Choosing operators to bound an observable: 5 electrons in 5 orbitals of Cl···Cl···SiH₃ with Cl1 2.73 Å from Cl2 and 2.36 Å from Si

The reacting complex Cl···Cl···SiH₃, with Cl1 2.73 Å from Cl2 and 2.36 Å from Si, in a straight line. Bond lengths in Å: Si–H6 1.46. We keep 5 electrons in 5 localized ROHF/6-31G orbitals of the doublet, and freeze the other 46. Filled in the mean field: 1 = σ(Cl1–Si), 2 = σ(Si–H6). Half filled: 3 = p(Cl2). Empty: 4 = σ*(Cl1–Si), 5 = σ*(Si–H6).

Let a_p and b_p remove an up and a down electron from orbital p, and E_pq = a_p†a_q + b_p†b_q. Then H = Σ h_pq E_pq + ½ Σ (pq|rs) (E_pq E_rs − δ_qr E_ps) is defined by these rounded integrals, with h_pq = h_qp and (pq|rs) = (qp|rs) = (rs|pq). Any others are set to zero. That can drop small repulsion integrals. With that and the rounding, this H is only a model of the active space. Energies are in millihartree.
h11 = −1757, h22 = −1746, h33 = −1071, h44 = −1245, h55 = −1108, h12 = −55, h13 = −31, h14 = −6, h15 = −30, h23 = −3, h24 = 53, h25 = 11, h34 = 56, h35 = −18, h45 = 90
(11|11) = 495, (11|22) = 233, (11|33) = 184, (11|44) = 362, (11|55) = 250, (22|22) = 568, (22|33) = 102, (22|44) = 296, (22|55) = 499, (33|33) = 523, (33|44) = 146, (33|55) = 107, (44|44) = 353, (44|55) = 301, (55|55) = 479
(12|12) = 6, (13|13) = 13, (14|14) = 80, (15|15) = 10, (24|24) = 21, (25|25) = 125, (34|34) = 7, (45|45) = 21
(11|12) = 12, (11|13) = 36, (11|14) = 68, (11|15) = −12, (11|23) = 3, (11|24) = −25, (11|25) = 35, (11|34) = −7, (11|45) = −30, (22|12) = −4, (22|13) = 22, (22|14) = −52, (22|15) = 31, (22|23) = −8, (22|24) = −2, (22|25) = −84, (22|34) = −23, (22|35) = 11, (22|45) = 2, (33|13) = −48, (33|14) = 30, (33|15) = −5, (33|23) = 5, (33|24) = −6, (33|25) = 7, (33|34) = 38, (33|35) = −7, (33|45) = −9, (44|12) = 8, (44|13) = 30, (44|14) = −7, (44|24) = −6, (44|25) = 41, (44|34) = −19, (44|35) = 2, (44|45) = −8, (55|12) = −2, (55|13) = 24, (55|14) = −48, (55|15) = 25, (55|23) = −6, (55|24) = −5, (55|25) = −78, (55|34) = −22, (55|35) = 9, (55|45) = 3
(12|13) = 2, (12|14) = −4, (12|15) = 4, (12|23) = 2, (12|24) = −9, (12|25) = 13, (12|45) = −9, (13|14) = −2, (13|24) = −2, (13|25) = 5, (13|34) = −7, (13|45) = −2, (14|15) = −15, (14|24) = −2, (14|25) = −12, (14|34) = 14, (14|35) = −3, (14|45) = −8, (15|24) = −7, (15|25) = −6, (15|34) = −2, (15|35) = 3, (15|45) = −8, (23|24) = −3, (23|25) = 5, (23|45) = −3, (24|25) = −2, (24|35) = −2, (24|45) = 18, (25|34) = −5, (25|35) = −3, (25|45) = −7, (35|45) = −2

E₀ is the lowest energy of this finite-basis H for 5 electrons with total spin 1/2. ⟨H⟩ is linear in the moments γ_pq = ⟨E_pq⟩ and Γ(pq|rs) = ⟨E_pq E_rs⟩ − δ_qr γ_ps, the spin-free one- and two-electron reduced density matrices (RDMs). As H is real, we can take the state to be real, with γ_pq = γ_qp and Γ(pq|rs) = Γ(rs|pq) = Γ(qp|sr). Minimizing ⟨H⟩ over all values of the moments that meet a chosen set of necessary conditions is a semidefinite program, and gives a lower bound (the variational 2-RDM method, or bootstrap).

Our operators are the excitations E_pq, the triplet excitations M_pq = √6 b_p†a_q, the singlet pairs S_pq = b_q a_p + b_p a_q, the triplet pairs T_pq = √6 a_q a_p, the hole pairs S† and T†, and c_p = √2 a_p and c†. The square roots only clear fractions. Averaging a state over all directions of its spin leaves γ and Γ unchanged, so we always do so, for trial states too. Then γ and Γ determine the averages of our operators' products. Normal ordering gives
⟨E_pq†E_rs⟩ = δ_pr γ_qs + Γ(qp|rs)
⟨M_pq†M_rs⟩ = 3δ_pr γ_qs − Γ(qp|rs) − 2Γ(qs|rp)

The N-representability conditions that we impose are:
- Sum rules, two for the number of electrons and one for the total spin: Σ γ_pp = 5, Σ_r Γ(pq|rr) = 4γ_pq and Σ Γ(pq|qp) = −4.
- Box bounds: 0 ≤ γ_pp ≤ 2, 0 ≤ Γ(pp|qq) ≤ 4, and any other γ is within ±1 and Γ within ±2.
- ⟨A†A⟩ ≥ 0 for each single operator A above.
- The square O†O has ⟨O†O⟩ ≥ 0 for every real combination O of the operators in a chosen basis, so that their moment matrix ⟨A†B⟩ is positive semidefinite. It has a block for each type of operator, and the constant 1 counts as type E. Complete blocks give the P (S, T), Q (S†, T†) and G (E, M) conditions.

This H is small enough to diagonalize, so we do that first. To make a trial state, we take the main kets of the exact lowest state, and optimize and round their amplitudes. This trial state, which we don't normalize, gives an upper bound. In its kets, pq creates the singlet pair a_p†b_q† + a_q†b_p†, pp creates a_p†b_p†, and a lone p creates a_p†.
ψ = 200|11 22 3⟩ − 20|11 55 3⟩ − 16|22 44 3⟩ + 4|13 22 4⟩ + 4|22 44 1⟩ − 3|11 44 3⟩ + 3|22 45 3⟩ − 2|11 22 4⟩ − 2|12 45 3⟩ + 2|44 55 3⟩ + |11 33 5⟩ + |11 45 3⟩ − |12 44 3⟩ − |12 55 3⟩ − |22 45 1⟩ − |22 55 3⟩ + |25 33 1⟩
Its energy is U ≈ −5555.755, and its correlation energy, counted from its first ket, is 21. The orbitals hold 1.98, 1.98, 1.00, 0.02 and 0.02 electrons. By the gap we mean U minus the lower bound, and by a gain or loss a rise or fall of the lower bound. We also solve with complete blocks beforehand, and use that bound and E₀ to judge our progress and decide when to stop.

We want to bound X = Γ(25|25) in the lowest state with this number and spin. It is twice the amplitude for moving a pair between orbitals 2 and 5, and is −0.198 in ψ. That lowest state has ⟨H⟩ ≤ U, so we add that to the conditions, and find the least and the greatest X that they allow. We start from 25 operators, and add 25 by a greedy search for the energy's bound. That gives this basis:
Complete blocks: S, T
Block E: E14, E22, E33, E41
Block S†: all but S35†
Block T†: all but T13†, T34† and T35†

We first find the interval that complete blocks allow, so that we can stop if ours gets nearly as narrow. At each step we look for single operators or groups of up to three that would rule out the solution at either end, and shortlist them by cheap estimates that use ψ. We try each candidate by solving for both ends again, and keep the one that narrows the interval most per operator. Those that we show or work through are picked afterwards: the winner, the best for each end and for the energy, and a sample that favours the better ones. We give each with the lowest eigenvalue that its block would have at each end's solution, and with what it would gain for the energy's own lower bound. The ends are rounded outwards, and their rises and falls follow from the rounded ends. Choices are made before rounding, and ties or very near ties are broken arbitrarily. Gains, losses and computed bounds follow from the rounded gaps, so a very small gain or loss shows as zero. Moments, matrix entries, weights and other diagnostics are each rounded from unrounded values, so they can disagree in the last digits, or show as zero when small. Numbers are computed in floating point unless they are called proved. Proved bounds are also rounded outwards, and the proof rounds U up. By the minimizer we mean the optimal moments, taken near their analytic centre if they aren't unique.

Step 1. Now −0.461 ≤ X ≤ −0.025, and the gap is 15.86. We try 25 candidates, and show 7.
The solution with the greatest X has Γ(13|25) = −0.29 (−0.01 in ψ; coefficient 10 in ⟨H⟩, counting every term with this moment) and Γ(13|24) = 0.16 (0.00 in ψ; coefficient −4 in ⟨H⟩). For A = E25, B = E24 and C = E31,
⟨A†A⟩ = γ55 + Γ(25|52) = 0.02
⟨A†B⟩ = γ45 + Γ(24|52) = 0.00, ⟨B†B⟩ = γ44 + Γ(24|42) = 0.01
⟨A†C⟩ = Γ(13|25) = −0.29, ⟨B†C⟩ = Γ(13|24) = 0.16, ⟨C†C⟩ = γ11 + Γ(13|31) = 1.01
So O = A − 0.6B + 0.4C has ⟨O†O⟩ = −0.12, against 0.17 in ψ.
add | eigenvalue at the least X | at the greatest | rise of the least X | fall of the greatest | gain for the energy
E23 | −0.11 | −0.031 | 0.000 | 0.000 | 0.02
E24, E25, E31 | −0.29 | −0.11 | 0.025 | 0.031 | 3.60
E25, E31 | −0.28 | −0.093 | 0.018 | 0.023 | 2.53
E25, E31, E34 | −0.29 | −0.10 | 0.036 | 0.028 | 3.46
E25, E31, E52 | −0.36 | −0.10 | 0.046 | 0.026 | 4.77
E34 | −0.042 | −0.0045 | 0.010 | 0.001 | 0.38
E55 | −0.057 | −0.020 | 0.017 | 0.016 | 1.00
We keep E55, which counts the electrons in σ*(Si–H6).

Step 2. Now −0.444 ≤ X ≤ −0.041, and the gap is 14.86. We try 24 candidates, and show 10.
The solution with the greatest X has Γ(13|25) = −0.181 (−0.01 in ψ; coefficient 10 in ⟨H⟩), Γ(14|25) = 0.16 (0.02 in ψ; coefficient −24 in ⟨H⟩), γ11 = 1.97, γ55 = 0.011, Γ(13|31) = −0.97, Γ(13|41) = 0.03, Γ(14|41) = 0.00 and Γ(25|52) = −0.003. For O = E25 + 0.2 E31 − 0.1 E41,
⟨O†O⟩ = [γ55 + Γ(25|52)] + 0.04[γ11 + Γ(13|31)] + 0.01[γ11 + Γ(14|41)] + 0.4Γ(13|25) − 0.2Γ(14|25) − 0.04Γ(13|41) = 0.008 + 0.040 + 0.020 − 0.072 − 0.032 − 0.001 = −0.037, against 0.072 in ψ.
add | at the least | at the greatest | rise | fall | energy
E11 | −0.016 | −0.0086 | 0.005 | 0.004 | 0.61
E13, E25, E52 | −0.28 | −0.038 | 0.055 | 0.017 | 4.08
E13, E52 | −0.19 | −0.013 | 0.027 | 0.007 | 1.93
E15 | −0.024 | −0.013 | 0.005 | 0.003 | 0.32
E25 | −0.038 | −0.031 | 0.010 | 0.011 | 1.68
E25, E31 | −0.21 | −0.050 | 0.022 | 0.016 | 2.47
E25, E52 | −0.15 | −0.038 | 0.021 | 0.014 | 2.66
E32 | −0.063 | −0.056 | 0.002 | 0.004 | 0.26
E34 | −0.037 | −0.0041 | 0.010 | 0.001 | 0.23
T13† | −0.19 | −0.12 | 0.005 | 0.002 | 0.09
We keep E13, E25 and E52.

Step 3. Now −0.389 ≤ X ≤ −0.058, and the gap is 10.78. We try 24 candidates, and show 6.
The solution with the greatest X has Γ(13|25) = −0.17 (−0.01 in ψ; coefficient 10 in ⟨H⟩). For A = E25, B = E34 and C = E31,
⟨A†A⟩ = γ55 + Γ(25|52) = 0.007
⟨A†B⟩ = Γ(25|43) = 0.008, ⟨B†B⟩ = γ44 + Γ(34|43) = 0
⟨A†C⟩ = Γ(13|25) = −0.17, ⟨B†C⟩ = γ14 + Γ(13|34) = 0.08, ⟨C†C⟩ = γ11 + Γ(13|31) = 1.00
So O = A − 0.7B + 0.2C has ⟨O†O⟩ = −0.055, against 0.054 in ψ.
add | at the least | at the greatest | rise | fall | energy
E15 | −0.052 | −0.014 | 0.006 | 0.003 | 0.24
E24, E31 | −0.15 | −0.067 | 0.016 | 0.013 | 1.76
E31, E34 | −0.12 | −0.043 | 0.022 | 0.014 | 2.35
E32 | −0.16 | −0.047 | 0.013 | 0.004 | 0.93
E51 | −0.0016 | −0.0018 | 0.001 | 0.001 | 0.11
M35, M55 | −0.12 | 0.0058 | 0.008 | 0.000 | 0.45
We keep E31 and E34.

Step 4. Now −0.367 ≤ X ≤ −0.072, and the gap is 8.43. We try 24 candidates, and show 4.
The solution with the least X has Γ(14|23) = −0.30 (0.00 in ψ; coefficient 0 in ⟨H⟩), Γ(23|25) = −0.22 (0.00 in ψ; coefficient 10 in ⟨H⟩), γ22 = 1.93, γ44 = 0.04, γ55 = 0.07, Γ(14|41) = 0.00, Γ(14|52) = −0.01, Γ(23|32) = −0.98 and Γ(25|52) = 0.00. For O = E14 + 0.6 E25 + 0.4 E32,
⟨O†O⟩ = [γ44 + Γ(14|41)] + 0.36[γ55 + Γ(25|52)] + 0.16[γ22 + Γ(23|32)] + 1.2Γ(14|52) + 0.8Γ(14|23) + 0.48Γ(23|25) = 0.040 + 0.025 + 0.152 − 0.012 − 0.240 − 0.106 = −0.141, against 0.17 in ψ.
add | at the least | at the greatest | rise | fall | energy
E24 | −0.10 | −0.055 | 0.007 | 0.006 | 0.65
E32 | −0.12 | −0.056 | 0.015 | 0.009 | 1.37
M14, M32, M41 | −0.046 | −0.021 | 0.003 | 0.002 | 0.33
M25, M32 | 0.056 | −0.0085 | 0.000 | 0.000 | 0.00
We keep E32, which moves an electron from σ(Si–H6) to p(Cl2).

Step 5. Now −0.352 ≤ X ≤ −0.081, and the gap is 7.06. We try 23 candidates, and show 9.
The solution with the least X has Γ(55|55) = 0.06 (0.02 in ψ) and Γ(44|55) = 0.033 (0.001 in ψ). For A = M55, B = M44 and C = M34,
⟨A†A⟩ = 3γ55 − 3Γ(55|55) = 0
⟨A†B⟩ = −Γ(44|55) − 2Γ(45|54) = −0.028, ⟨B†B⟩ = 3γ44 − 3Γ(44|44) = 0
⟨A†C⟩ = −Γ(34|55) − 2Γ(35|54) = −0.013, ⟨B†C⟩ = −3Γ(34|44) = 0.00, ⟨C†C⟩ = 3γ44 − 2Γ(33|44) − Γ(34|43) = 0.01
So O = A + 0.9B + 0.4C has ⟨O†O⟩ = −0.059, against 0.0075 in ψ.
add | at the least | at the greatest | rise | fall | energy
E15 | −0.017 | −0.0092 | 0.005 | 0.002 | 0.31
E44 | −0.0081 | −0.0021 | 0.005 | 0.001 | 0.59
E53 | −0.010 | −0.0037 | 0.001 | 0.001 | 0.11
E54 | −0.0016 | −0.0010 | 0.000 | 0.001 | 0.04
M21, M34 | 0.0008 | −0.092 | 0.000 | 0.001 | 0.02
M34, M44, M55 | −0.031 | −0.0076 | 0.002 | 0.001 | 0.15
M44, M55 | −0.028 | −0.0076 | 0.002 | 0.001 | 0.13
S35† | −0.0052 | −0.0038 | 0.000 | 0.001 | 0.05
T35† | −0.0014 | −0.000045 | 0.000 | 0.000 | 0.01
We keep E15, which moves an electron from σ*(Si–H6) to σ(Cl1–Si).

Step 6. Now −0.347 ≤ X ≤ −0.083, and the gap is 6.75. We try 23 candidates, and show 6.
The solution with the least X has Γ(55|55) = 0.06 (0.02 in ψ) and Γ(44|55) = 0.032 (0.001 in ψ). For A = M44, B = M55 and C = M35,
⟨A†A⟩ = 3γ44 − 3Γ(44|44) = 0
⟨A†B⟩ = −Γ(44|55) − 2Γ(45|54) = −0.033, ⟨B†B⟩ = 3γ55 − 3Γ(55|55) = 0
⟨A†C⟩ = −2Γ(34|45) − Γ(35|44) = −0.03, ⟨B†C⟩ = −3Γ(35|55) = −0.01, ⟨C†C⟩ = 3γ55 − 2Γ(33|55) − Γ(35|53) = 0.12
So O = A + 0.9B + 0.2C has ⟨O†O⟩ = −0.070, against 0.0035 in ψ.
add | at the least | at the greatest | rise | fall | energy
E12 | −0.0052 | −0.0013 | 0.001 | 0.001 | 0.04
E35 | −0.040 | −0.012 | 0.001 | 0.001 | 0.25
E43 | −0.027 | −0.010 | 0.003 | 0.003 | 0.35
E44 | −0.0065 | −0.00062 | 0.004 | 0.001 | 0.53
E51 | −0.0054 | −0.0030 | 0.001 | 0.002 | 0.21
M35, M44, M55 | −0.038 | −0.011 | 0.003 | 0.002 | 0.24
We keep E43, which moves an electron from p(Cl2) to σ*(Cl1–Si).

Step 7. Now −0.344 ≤ X ≤ −0.086, and the gap is 6.40. We try 22 candidates, and show 6.
The solution with the greatest X has Γ(12|34) = −0.13 (0.00 in ψ; coefficient 0 in ⟨H⟩). For A = M14, B = M23 and C = M41,
⟨A†A⟩ = 3γ44 − 2Γ(11|44) − Γ(14|41) = 0.06
⟨A†B⟩ = −2Γ(12|34) − Γ(14|32) = 0.13, ⟨B†B⟩ = 3γ33 − 2Γ(22|33) − Γ(23|32) = 0.01
⟨A†C⟩ = −3Γ(14|14) = 0.55, ⟨B†C⟩ = −2Γ(13|24) − Γ(14|23) = −0.12, ⟨C†C⟩ = 3γ11 − 2Γ(11|44) − Γ(14|41) = 5.94
So O = A − B − 0.1C has ⟨O†O⟩ = −0.26, against 0.039 in ψ.
add | at the least | at the greatest | rise | fall | energy
E24 | −0.0035 | −0.0083 | 0.001 | 0.002 | 0.06
E42 | −0.025 | −0.0049 | 0.003 | 0.001 | 0.25
E44 | −0.010 | −0.0013 | 0.006 | 0.001 | 0.60
E51 | −0.0036 | −0.0025 | 0.002 | 0.002 | 0.19
M14, M23, M41 | −0.043 | −0.14 | 0.001 | 0.001 | 0.01
M21, M34 | −0.018 | −0.12 | 0.000 | 0.001 | 0.01
We keep E44, which counts the electrons in σ*(Cl1–Si).

Step 8. Now −0.338 ≤ X ≤ −0.087, and the gap is 5.80. We try 23 candidates, and show 8.
The solution with the least X has Γ(55|55) = 0.06 (0.02 in ψ) and Γ(44|55) = 0.04 (0.00 in ψ). For A = M44, B = M55 and C = M35,
⟨A†A⟩ = 3γ44 − 3Γ(44|44) = 0
⟨A†B⟩ = −Γ(44|55) − 2Γ(45|54) = −0.018, ⟨B†B⟩ = 3γ55 − 3Γ(55|55) = 0
⟨A†C⟩ = −2Γ(34|45) − Γ(35|44) = −0.032, ⟨B†C⟩ = −3Γ(35|55) = −0.01, ⟨C†C⟩ = 3γ55 − 2Γ(33|55) − Γ(35|53) = 0.11
So O = A + 0.8B + 0.3C has ⟨O†O⟩ = −0.043, against 0.0049 in ψ.
add | at the least | at the greatest | rise | fall | energy
1 | −0.0012 | −0.00039 | 0.000 | 0.001 | 0.06
E24 | −0.010 | −0.0036 | 0.001 | 0.001 | 0.09
E51 | −0.0066 | −0.0026 | 0.002 | 0.002 | 0.24
E53 | −0.022 | −0.0041 | 0.002 | 0.001 | 0.28
M14, M23, M41 | −0.015 | −0.11 | 0.000 | 0.000 | 0.00
M35, M44, M55 | −0.024 | −0.015 | 0.003 | 0.003 | 0.21
S35† | −0.0034 | −0.0045 | 0.000 | 0.001 | 0.08
T34† | −0.0020 | −0.00027 | 0.001 | 0.000 | 0.02
We keep E51, which moves an electron from σ(Cl1–Si) to σ*(Si–H6).

Step 9. Now −0.336 ≤ X ≤ −0.089, and the gap is 5.56. We try 21 candidates, and show 7.
The solution with the least X has Γ(25|25) = −0.34 (−0.20 in ψ; coefficient 125 in ⟨H⟩) and Γ(15|24) = 0.18 (0.02 in ψ; coefficient −14 in ⟨H⟩). For A = M25, B = M14 and C = M52,
⟨A†A⟩ = 3γ55 − 2Γ(22|55) − Γ(25|52) = 0.174
⟨A†B⟩ = −2Γ(12|54) − Γ(14|52) = −0.005, ⟨B†B⟩ = 3γ44 − 2Γ(11|44) − Γ(14|41) = 0.07
⟨A†C⟩ = −3Γ(25|25) = 1.01, ⟨B†C⟩ = −Γ(14|25) − 2Γ(15|24) = −0.38, ⟨C†C⟩ = 3γ22 − 2Γ(22|55) − Γ(25|52) = 5.82
So O = A − 0.7B − 0.2C has ⟨O†O⟩ = −0.062, against 0.079 in ψ.
add | at the least | at the greatest | rise | fall | energy
E23 | −0.050 | −0.14 | 0.000 | 0.001 | 0.02
E24 | −0.013 | −0.0073 | 0.001 | 0.002 | 0.04
E35 | −0.032 | −0.010 | 0.002 | 0.001 | 0.18
E53 | −0.016 | −0.0033 | 0.003 | 0.002 | 0.23
M14, M23 | 0.026 | −0.11 | 0.000 | 0.001 | 0.00
M14, M25, M52 | −0.042 | 0.0040 | 0.004 | 0.000 | 0.20
M35, M44 | −0.0073 | −0.0071 | 0.001 | 0.001 | 0.12
We keep E53, which moves an electron from p(Cl2) to σ*(Si–H6).

Step 10. Now −0.333 ≤ X ≤ −0.091, and the gap is 5.33. We try 20 candidates, and show 6.
The solution with the least X has Γ(12|34) = −0.118 (0.00 in ψ; coefficient 0 in ⟨H⟩), Γ(13|34) = 0.180 (0.04 in ψ; coefficient −14 in ⟨H⟩), γ22 = 1.941 (1.98 in ψ), γ23 = 0.011, γ33 = 1.000, Γ(12|21) = −1.925, Γ(12|31) = −0.008, Γ(13|31) = −0.957 and Γ(34|43) = 0.00. For O = E12 − 0.8 E13 + 0.3 E43,
⟨O†O⟩ = [γ22 + Γ(12|21)] + 0.64[γ33 + Γ(13|31)] + 0.09[γ33 + Γ(34|43)] − 1.6[γ23 + Γ(12|31)] + 0.6Γ(12|34) − 0.48Γ(13|34) = 0.016 + 0.028 + 0.090 − 0.005 − 0.071 − 0.086 = −0.028, against 0.091 in ψ.
add | at the least | at the greatest | rise | fall | energy
1 | −0.0015 | −0.00046 | 0.001 | 0.000 | 0.09
E12 | −0.025 | −0.011 | 0.001 | 0.000 | 0.05
E24 | −0.023 | −0.012 | 0.002 | 0.001 | 0.07
E35 | −0.022 | −0.0064 | 0.000 | 0.000 | 0.05
M14, M23 | −0.030 | −0.12 | 0.000 | 0.000 | 0.00
T13† | −0.18 | −0.30 | 0.002 | 0.000 | 0.11
We keep E24, which moves an electron from σ*(Cl1–Si) to σ(Si–H6).

Step 11. Now −0.331 ≤ X ≤ −0.092, and the gap is 5.26. We try 20 candidates, and show 8.
The solution with the least X has Γ(13|34) = 0.19 (0.04 in ψ; coefficient −14 in ⟨H⟩) and Γ(14|14) = −0.21 (−0.16 in ψ; coefficient 80 in ⟨H⟩). For A = M14, B = M33 and C = M41,
⟨A†A⟩ = 3γ44 − 2Γ(11|44) − Γ(14|41) = 0.071
⟨A†B⟩ = −2Γ(13|34) − Γ(14|33) = −0.34, ⟨B†B⟩ = 3γ33 − 3Γ(33|33) = 2.99
⟨A†C⟩ = −3Γ(14|14) = 0.62, ⟨B†C⟩ = −2Γ(13|34) − Γ(14|33) = −0.34, ⟨C†C⟩ = 3γ11 − 2Γ(11|44) − Γ(14|41) = 5.91
So O = A + 0.1B − 0.1C has ⟨O†O⟩ = −0.025, against 0.025 in ψ.
add | at the least | at the greatest | rise | fall | energy
1 | −0.0015 | −0.00067 | 0.001 | 0.001 | 0.12
E11 | −0.0048 | −0.0021 | 0.001 | 0.001 | 0.12
E23 | −0.017 | −0.047 | 0.000 | 0.001 | 0.03
E35 | −0.020 | −0.0071 | 0.001 | 0.001 | 0.09
E42 | −0.011 | −0.0056 | 0.002 | 0.003 | 0.13
M14, M23, M41 | −0.0025 | −0.044 | 0.000 | 0.001 | 0.00
M14, M33, M41 | −0.026 | −0.0022 | 0.006 | 0.001 | 0.26
S35† | −0.0032 | −0.0035 | 0.001 | 0.002 | 0.08
We keep E42, which moves an electron from σ(Si–H6) to σ*(Cl1–Si).

Step 12. Now −0.329 ≤ X ≤ −0.095, and the gap is 5.13. We try 20 candidates, and show 10.
The solution with the least X has Γ(13|34) = 0.19 (0.04 in ψ; coefficient −14 in ⟨H⟩) and Γ(14|14) = −0.21 (−0.16 in ψ; coefficient 80 in ⟨H⟩). For A = M14, B = M33 and C = M41,
⟨A†A⟩ = 3γ44 − 2Γ(11|44) − Γ(14|41) = 0.070
⟨A†B⟩ = −2Γ(13|34) − Γ(14|33) = −0.35, ⟨B†B⟩ = 3γ33 − 3Γ(33|33) = 2.99
⟨A†C⟩ = −3Γ(14|14) = 0.62, ⟨B†C⟩ = −2Γ(13|34) − Γ(14|33) = −0.35, ⟨C†C⟩ = 3γ11 − 2Γ(11|44) − Γ(14|41) = 5.92
So O = A + 0.1B − 0.1C has ⟨O†O⟩ = −0.028, against 0.025 in ψ.
add | at the least | at the greatest | rise | fall | energy
M14, M33, M41 | −0.027 | −0.0036 | 0.006 | 0.000 | 0.30
1 | −0.0013 | −0.00067 | 0.001 | 0.001 | 0.11
E11 | −0.0042 | −0.0020 | 0.001 | 0.001 | 0.11
E12 | −0.0081 | −0.0012 | 0.000 | 0.000 | 0.07
E23 | −0.013 | −0.030 | 0.000 | 0.000 | 0.02
E35 | −0.014 | −0.0061 | 0.000 | 0.000 | 0.06
M12, M21 | −0.0025 | −0.0052 | 0.000 | 0.000 | 0.02
M14, M23, M41 | −0.0021 | −0.026 | 0.000 | 0.000 | 0.00
M22, M55 | −0.0023 | −0.00088 | 0.000 | 0.000 | 0.05
M25, M44 | −0.00031 | −0.0053 | 0.000 | 0.000 | 0.00
We keep M14, M33 and M41.

Step 13. Now −0.323 ≤ X ≤ −0.095, and the gap is 4.83. We try 25 candidates, and show 9.
The solution with the least X has Γ(13|34) = 0.14 (0.04 in ψ; coefficient −14 in ⟨H⟩) and Γ(15|24) = 0.16 (0.02 in ψ; coefficient −14 in ⟨H⟩). For A = M14, B = M33, C = M41 and D = M52,
⟨A†A⟩ = 3γ44 − 2Γ(11|44) − Γ(14|41) = 0.075
⟨A†B⟩ = −2Γ(13|34) − Γ(14|33) = −0.249, ⟨B†B⟩ = 3γ33 − 3Γ(33|33) = 2.99
⟨A†C⟩ = −3Γ(14|14) = 0.587, ⟨B†C⟩ = −2Γ(13|34) − Γ(14|33) = −0.25, ⟨C†C⟩ = 3γ11 − 2Γ(11|44) − Γ(14|41) = 5.91
⟨A†D⟩ = −Γ(14|25) − 2Γ(15|24) = −0.35, ⟨B†D⟩ = −2Γ(23|35) − Γ(25|33) = −0.03, ⟨C†D⟩ = −2Γ(12|54) − Γ(14|52) = −0.01, ⟨D†D⟩ = 3γ22 − 2Γ(22|55) − Γ(25|52) = 5.83
So O = A + 0.1B − 0.1C + 0.06D has ⟨O†O⟩ = −0.019, against 0.040 in ψ.
add | at the least | at the greatest | rise | fall | energy
1 | −0.0025 | −0.00071 | 0.002 | 0.001 | 0.23
E11 | −0.0095 | −0.0023 | 0.002 | 0.001 | 0.23
E35 | −0.017 | −0.0072 | 0.001 | 0.001 | 0.07
E54 | −0.0011 | −0.0016 | 0.000 | 0.001 | 0.03
M12, M21 | −0.0089 | −0.0063 | 0.001 | 0.001 | 0.16
M13 | −0.0048 | −0.00025 | 0.001 | 0.000 | 0.03
M15 | −0.0045 | −0.0033 | 0.001 | 0.000 | 0.08
M25, M52 | −0.10 | −0.020 | 0.013 | 0.002 | 0.85
M52 | −0.021 | −0.0039 | 0.008 | 0.001 | 0.55
We keep M52, which moves an electron from σ(Si–H6) to σ*(Si–H6) and flips its spin.

Step 14. Now −0.315 ≤ X ≤ −0.096, and the gap is 4.28. We try 20 candidates, and show 9.
The solution with the least X has Γ(25|25) = −0.31 (−0.20 in ψ; coefficient 125 in ⟨H⟩). For A = M25, B = M14 and C = M52,
⟨A†A⟩ = 3γ55 − 2Γ(22|55) − Γ(25|52) = 0.151
⟨A†B⟩ = −2Γ(12|54) − Γ(14|52) = −0.003, ⟨B†B⟩ = 3γ44 − 2Γ(11|44) − Γ(14|41) = 0.07
⟨A†C⟩ = −3Γ(25|25) = 0.942, ⟨B†C⟩ = −Γ(14|25) − 2Γ(15|24) = −0.23, ⟨C†C⟩ = 3γ22 − 2Γ(22|55) − Γ(25|52) = 5.84
So O = A − 0.4B − 0.2C has ⟨O†O⟩ = −0.015, against 0.066 in ψ.
add | at the least | at the greatest | rise | fall | energy
1 | −0.0027 | −0.00081 | 0.004 | 0.001 | 0.29
E11 | −0.012 | −0.0027 | 0.004 | 0.001 | 0.29
E23 | −0.023 | −0.021 | 0.001 | 0.000 | 0.04
M13 | −0.0066 | −0.000094 | 0.001 | 0.000 | 0.03
M15 | −0.0033 | −0.0030 | 0.001 | 0.000 | 0.07
M22 | −0.018 | −0.0012 | 0.001 | 0.000 | 0.00
M22, M23, M55 | −0.037 | −0.024 | 0.003 | 0.000 | 0.12
M25 | −0.060 | −0.017 | 0.005 | 0.001 | 0.30
M43 | −0.0074 | −0.0029 | 0.004 | 0.001 | 0.24
We keep M25, which moves an electron from σ*(Si–H6) to σ(Si–H6) and flips its spin.

Step 15. Now −0.310 ≤ X ≤ −0.097, and the gap is 3.98. We try 19 candidates, and show 11.
The solution with the least X has Γ(12|34) = −0.05 (0.00 in ψ; coefficient 0 in ⟨H⟩). For A = M14, B = M23 and C = M41,
⟨A†A⟩ = 3γ44 − 2Γ(11|44) − Γ(14|41) = 0.069
⟨A†B⟩ = −2Γ(12|34) − Γ(14|32) = 0.054, ⟨B†B⟩ = 3γ33 − 2Γ(22|33) − Γ(23|32) = 0.10
⟨A†C⟩ = −3Γ(14|14) = 0.54, ⟨B†C⟩ = −2Γ(13|24) − Γ(14|23) = −0.17, ⟨C†C⟩ = 3γ11 − 2Γ(11|44) − Γ(14|41) = 5.92
So O = A − 0.6B − 0.1C has ⟨O†O⟩ = −0.029, against 0.019 in ψ.
add | at the least | at the greatest | rise | fall | energy
1 | −0.0021 | −0.00084 | 0.002 | 0.002 | 0.23
E11 | −0.0093 | −0.0027 | 0.002 | 0.002 | 0.23
E35 | −0.017 | −0.010 | 0.001 | 0.002 | 0.15
E54 | −0.0027 | −0.0015 | 0.000 | 0.001 | 0.07
M22 | −0.016 | −0.0027 | 0.000 | 0.001 | 0.04
M22, M34 | −0.039 | −0.0027 | 0.002 | 0.001 | 0.14
M23 | −0.036 | −0.0064 | 0.000 | 0.000 | 0.01
M32 | −0.011 | −0.0030 | 0.002 | 0.001 | 0.18
M43 | −0.011 | −0.0036 | 0.003 | 0.002 | 0.23
M44 | −0.0043 | −0.0094 | 0.000 | 0.002 | 0.08
S35† | −0.0033 | −0.0034 | 0.000 | 0.002 | 0.06
We keep M43, which moves an electron from p(Cl2) to σ*(Cl1–Si) and flips its spin.

We have added 20 operators. We stop here to keep the program small. A greedy search for the energy's bound, in which we allow larger groups, would have added the constant, E13, E15, E25, E31, E32, E34, E43, E44, E52, E53, E55, M14, M25, M32, M33, M41, M43, M51 and M52 instead.
basis | least X | greatest X | energy's gap
chosen for X | −0.307 | −0.099 | 3.75
chosen for the energy | −0.302 | −0.100 | 3.39
complete | −0.267 | −0.131 | 1.536

For a proof, we bound H + fX from below with our basis, where 1/|f| is about the multiplier of the energy condition at each end. The certificates, rounded to rational numbers and verified in exact arithmetic, prove that in every state with this number and spin:
⟨H⟩ + 72X ≥ −5577.81, so ⟨H⟩ ≤ −5555.75 gives X ≥ −0.307.
⟨H⟩ − 72X ≥ −5548.61, so ⟨H⟩ ≤ −5555.75 gives X ≤ −0.099.
So we have proved −0.307 ≤ X ≤ −0.099 in the lowest state of this H with this number and spin. The exact state from our earlier diagonalization has X ≈ −0.196.